LiBe⁶⁺ at a bond length of 8, lowest δ state: a lower bound from the local energy, built term by term

An electron moves around two fixed nuclei on the z axis: A, of charge 4, at z = −4, and B, of charge 3, at z = 4. Its distances are a from A and b from B. E is the lowest level with angular momentum 2 about the z axis. In atomic units, without the constant Coulomb energy between A and B,
  H = −∇²/2 + V, with V = −4/a − 3/b.
A large variational calculation gives E ≈ −1.256333 (computed), and the continuum for this symmetry starts at 0. The task is to prove a lower bound without a basis set.

The configurations are |a − b| ≤ 8 ≤ a + b. Let c = (a² + b² − 64)/(2ab), the cosine of the angle between the directions to A and B. The lowest state is unique and has no nodes beyond those that its symmetry forces, so it is χ times a function of a and b, where χ = (x + iy)². As ∇²χ = 0, ∇²(χf) = χΔf, where Δf = ∇²f + 2∇χ·∇f/χ. Then
  |∇a|² = 1, |∇b|² = 1, ∇a·∇b = c, Δa = 6/a, Δb = 6/b.

The local energy of φ = χ exp(−S) is
  W = Hφ/φ = V + ΔS/2 − |∇S|²/2.
For any state ψ of this form, integration by parts gives ⟨ψ|H − W|ψ⟩ = ∫|∇ψ − ψ∇φ/φ|²/2 ≥ 0, so E ≥ inf W (Barta's inequality). Here S must be finite inside the region. It may have cusps, but no kink across a surface, which would add a delta function to W. W is concave in the coefficients of S, so optimizing them is a convex problem with one constraint for each configuration, and only a few constraints are active. Adding a multiple of f to S changes W at the rate Δf/2 − ∇S·∇f. It can raise the best bound by at most its coefficient times the sum of these rates, weighted by the active constraints' Lagrange multipliers. Limits are for ε → 0⁺. Where W diverges, the constraint is that its leading coefficient is not negative, and the rates are those of that coefficient. The rates use the printed coefficients. Multipliers and optimized values are only computed. The multipliers add up to 1, apart from those where W diverges, and negligible ones are left out. “Proved” means that W ≥ the bound, with its denominators cleared, was verified rigorously for all configurations by Bernstein subdivision. Proved bounds are rounded down, and the gaps and their percentages come from the bounds and E as printed.

Start with S = αa + βb, for which
  W = (3α − 4)/a + 3(β − 1)/b − α²/2 − β²/2 − αβc.
With β = 1 and α = 1.34, E ≥ −2.74 is proved, which leaves a gap of 1.5 to the computed E.
At the optimum, the active constraints are:
  (1) a = 10, b = 2 (on the axis, on the side of B): W = −0.5α² − αβ − 0.5β² + 0.3α + 1.5β − 1.9, multiplier 1
  (2) a = ε, b = 8 + ε (at A): εW → 3α − 4, multiplier 0.68
  (3) a = 8 + ε, b = ε (at B): εW → 3β − 3, multiplier 0.28
Constraint (1) lies on a = 8 + b, where
  W = 3(β − 1)/b − (α + β)²/2 + (3α − 4)/(8 + b).

Each new term comes from a scan of simple ones, with constants sized from the variational wave function. Every candidate in turn is added, with all the coefficients roughly optimized, and one is picked by how much of the gap it closes, with a penalty for a long Δf. The other candidates shown are sampled afterwards, favouring those that gain, but leaving out any that beat it or nearly tie. Pairs of the candidates shown are tried too, though some may be skipped. A pair is kept only if it looks clearly better than those tried that include the term picked and have no tiny coefficient. The search also tries dropping a term that it added earlier, or changing any constant in it. These tries are reported only when they are adopted.

Round 1. About 55 candidates are tried for a term γf, including these:
  f = ln(13 − a + b), Δf = −6/(a(13 − a + b)) + 6/(b(13 − a + b)) + 2(c − 1)/(13 − a + b)².
  f = b²/(10 + b), Δf = 14/(10 + b) − 10b/(10 + b)² + 2b²/(10 + b)³.
  f = b²/(30 + b), Δf = 14/(30 + b) − 10b/(30 + b)² + 2b²/(30 + b)³.
  f = ab/(a + b), Δf = −2(64ab − 3a⁴ − 3a³b − 3ab³ − 3b⁴)/(ab(a + b)³).
With all the coefficients optimized again:
  f | rates at (1), (2), (3) | weighted sum | best γ | bound
  ln(13 − a + b) | 0.24, −0.14, 0.6 | 0.31 | 8.0 | −1.27
  b²/(10 + b) | −0.20, 0, 0 | −0.2 | no gain (meaning under about 1% of what is left to gain)
  b²/(30 + b) | −0.074, 0, 0 | −0.074 | no gain
  ab/(a + b) | −0.68, 3, 3 | 2.2 | 1.5 | −1.35
Keep ln(13 − a + b), so that S = αa + βb + γ ln(13 − a + b).
With γ = 8, β = −0.33 and α = 1.743, E ≥ −1.2706 is proved, which leaves a gap of 0.014.
At the optimum, the active constraints are:
  (1) a = 2.2, b = 8.18 (on the side of A): multiplier 0.97
  (2) a = 8.3, b = 2.2 (on the side of B): multiplier 0.03

Round 2. About 50 candidates are tried for a term δf, including these:
  f = a/(a + b), Δf = 6/(a(a + b)) − 2(4 + c)/(a + b)² − 6a/(b(a + b)²) + 4a(1 + c)/(a + b)³.
  f = b²/(30 + b).
  f = ln(200 + a² + b²), Δf = 4(1464 + 5a² + 5b²)/(200 + a² + b²)².
  f = ln(3 + a), Δf = 6/(a(3 + a)) − 1/(3 + a)².
One more from the sample is left out, because its weighted sum of rates is unreliable.
With all the coefficients optimized again:
  f | rates at (1), (2) | weighted sum | best δ | bound
  a/(a + b) | −0.0046, −0.031 | −0.0054 | −0.54 | −1.2681
  b²/(30 + b) | 0.013, 0.077 | 0.015 | 0.27 | −1.2684
  ln(200 + a² + b²) | 0.0050, −0.016 | 0.0044 | 2.1 | −1.2621
  ln(3 + a) | −0.014, −0.043 | −0.015 | −0.24 | −1.2665
Keep ln(200 + a² + b²), so that S = αa + βb + γ ln(13 − a + b) + δ ln(200 + a² + b²).
With δ = 2.1, γ = 9.3, β = −0.524 and α = 1.7803, E ≥ −1.2622 is proved, which leaves a gap of 0.0059.
At the optimum, the active constraints are:
  (1) a = 3.25, b = 8.68 (on the side of A): multiplier 0.64
  (2) a = 1.41, b = 7.75 (on the side of A): multiplier 0.34
  (3) a = 7.3, b = 1.4 (on the side of B): multiplier 0.02

Round 3. Try other constants in the term ln(13 − a + b), written as ln(8 + k − a + b):
  k = 1: −1.2755
  k = 2: −1.2600
  k = 10: −1.2676
Keep k = 2, so that S = αa + βb + γ ln(10 − a + b) + δ ln(200 + a² + b²).
With δ = 1.9, γ = 5.6, β = −0.377 and α = 1.645, E ≥ −1.2601 is proved, which leaves a gap of 0.0038.
At the optimum, the active constraints are:
  (1) a = 2.95, b = 8.24 (on the side of A): multiplier 0.84
  (2) a = 0.84, b = 7.9 (on the side of A): multiplier 0.12
  (3) a = 7.7, b = 2.1 (on the side of B): multiplier 0.04

Round 4. About 45 candidates are tried for a term ηf, including these:
  f = ab/(a + b).
  f = ln(30 + a² + b²), Δf = 4(274 + 5a² + 5b²)/(30 + a² + b²)².
  f = ln(3 + a + b), Δf = 6/(a(3 + a + b)) + 6/(b(3 + a + b)) − 2(1 + c)/(3 + a + b)².
  f = b²/(50 + b²), Δf = 14/(50 + b²) − 22b²/(50 + b²)² + 8b⁴/(50 + b²)³.
  f = a², Δf = 14. It makes ε²W → −2η² at a = 1/ε + 8, b = 1/ε, so η = 0.
With all the coefficients optimized again:
  f | rates at (1), (2), (3) | weighted sum | best η | bound
  ab/(a + b) | −0.230, 1.74, 0.241 | 0.025 | 0.046 | −1.2595
  ln(30 + a² + b²) | −0.028, 0.12, 0.016 | −0.0085 | −0.27 | −1.2590
  ln(3 + a + b) | −0.035, 0.22, 0.027 | −0.0019 | −0.25 | −1.2598
  b²/(50 + b²) | −0.0094, 0.020, 0.047 | −0.0036 | −0.59 | −1.2587
Keep b²/(50 + b²), so that S = αa + βb + γ ln(10 − a + b) + δ ln(200 + a² + b²) + ηb²/(50 + b²).
With η = −0.6, δ = 1.7, γ = 5.75, β = −0.336 and α = 1.6564, E ≥ −1.2588 is proved, which leaves a gap of 0.0025.
At the optimum, the active constraints are:
  (1) a = 1.69, b = 7.77 (on the side of A): multiplier 0.51
  (2) a = 3.6, b = 9.4 (on the side of A): multiplier 0.4
  (3) a = 7.85, b = 2.26 (on the side of B): multiplier 0.09

Round 5. About 30 candidates are tried for a term ζf, including these:
  f = 1/(a² + b²), Δf = −4(128 + 3a² + 3b²)/(a² + b²)³.
  f = ln(18 + a − b), Δf = 6/(a(18 + a − b)) − 6/(b(18 + a − b)) + 2(c − 1)/(18 + a − b)².
  f = ab/(30 + a + b), Δf = 6a/(b(30 + a + b)) + 6b/(a(30 + a + b)) + 2c/(30 + a + b) − 2a(4 + c)/(30 + a + b)² − 2b(4 + c)/(30 + a + b)² + 4ab(1 + c)/(30 + a + b)³.
  f = b/(10 + a), Δf = 6/(b(10 + a)) − 6b/(a(10 + a)²) − 2c/(10 + a)² + 2b/(10 + a)³.
  f = ln(10 + (a − b)²), Δf = 12(a − b)/(a(10 + (a − b)²)) − 12(a − b)/(b(10 + (a − b)²)) + 4(1 − c)/(10 + (a − b)²) + 8(a − b)²(c − 1)/(10 + (a − b)²)².
  f = ln(50 + ab), Δf = −5(640 − 70a² − 70b² − a³b − ab³)/(ab(50 + ab)²).
One more from the sample is left out, because its weighted sum of rates is unreliable.
With all the coefficients optimized again:
  f | rates at (1), (2), (3) | weighted sum | best ζ | bound
  1/(a² + b²) | −0.00122, 0.00168, 0.000647 | 0.00011 | 1.3 | −1.25862
  ln(18 + a − b) | 0.0025, −0.0060, −0.022 | −0.0031 | −0.35 | −1.25776
  ab/(30 + a + b) | 0.0916, −0.142, 0.0521 | −0.0054 | −0.11 | −1.25837
  b/(10 + a) | 0.0083, −0.0092, 0.020 | 0.0024 | 0.35 | −1.25809
  ln(10 + (a − b)²) | −0.055, −0.0013, −0.15 | −0.042 | −0.044 | −1.25704
  ln(50 + ab) | 0.057, −0.088, 0.028 | −0.0036 | −0.18 | −1.25833
Keep ln(10 + (a − b)²), so that S = αa + βb + γ ln(10 − a + b) + δ ln(200 + a² + b²) + ηb²/(50 + b²) + ζ ln(10 + (a − b)²).
With ζ = −0.044, η = −0.58, δ = 1.68, γ = 5.45, β = −0.3078 and α = 1.6273, E ≥ −1.25707 is proved, which leaves a gap of 0.00074.

So far, S = 1.6273a − 0.3078b + 5.45 ln(10 − a + b) + 1.68 ln(200 + a² + b²) − 0.58b²/(50 + b²) − 0.044 ln(10 + (a − b)²)
gives E ≥ −1.25707. The gap is 0.050% of the first one, and 0.059% of the binding energy. Optimized, all the terms give −1.25704, and leaving out one that was added earlier would give:
  without ln(10 − a + b): −1.393
  without ln(200 + a² + b²): −1.2615
  without b²/(50 + b²): −1.2595

The search went further. Those steps are left out, as each gained little or was not proved, but they did lead to a better bound. The best one proved is E ≥ −1.25682, which leaves a gap of 0.00049, and comes from
  S = 1.62784a − 0.29702b + 5.46 ln(10 − a + b) + 1.66 ln(200 + a² + b²) − 0.96b²/(50 + b²) − 0.0373 ln(5 + (a − b)²) + 0.3b²/(20 + b²) − 0.006 ln(30 + (a − b)²).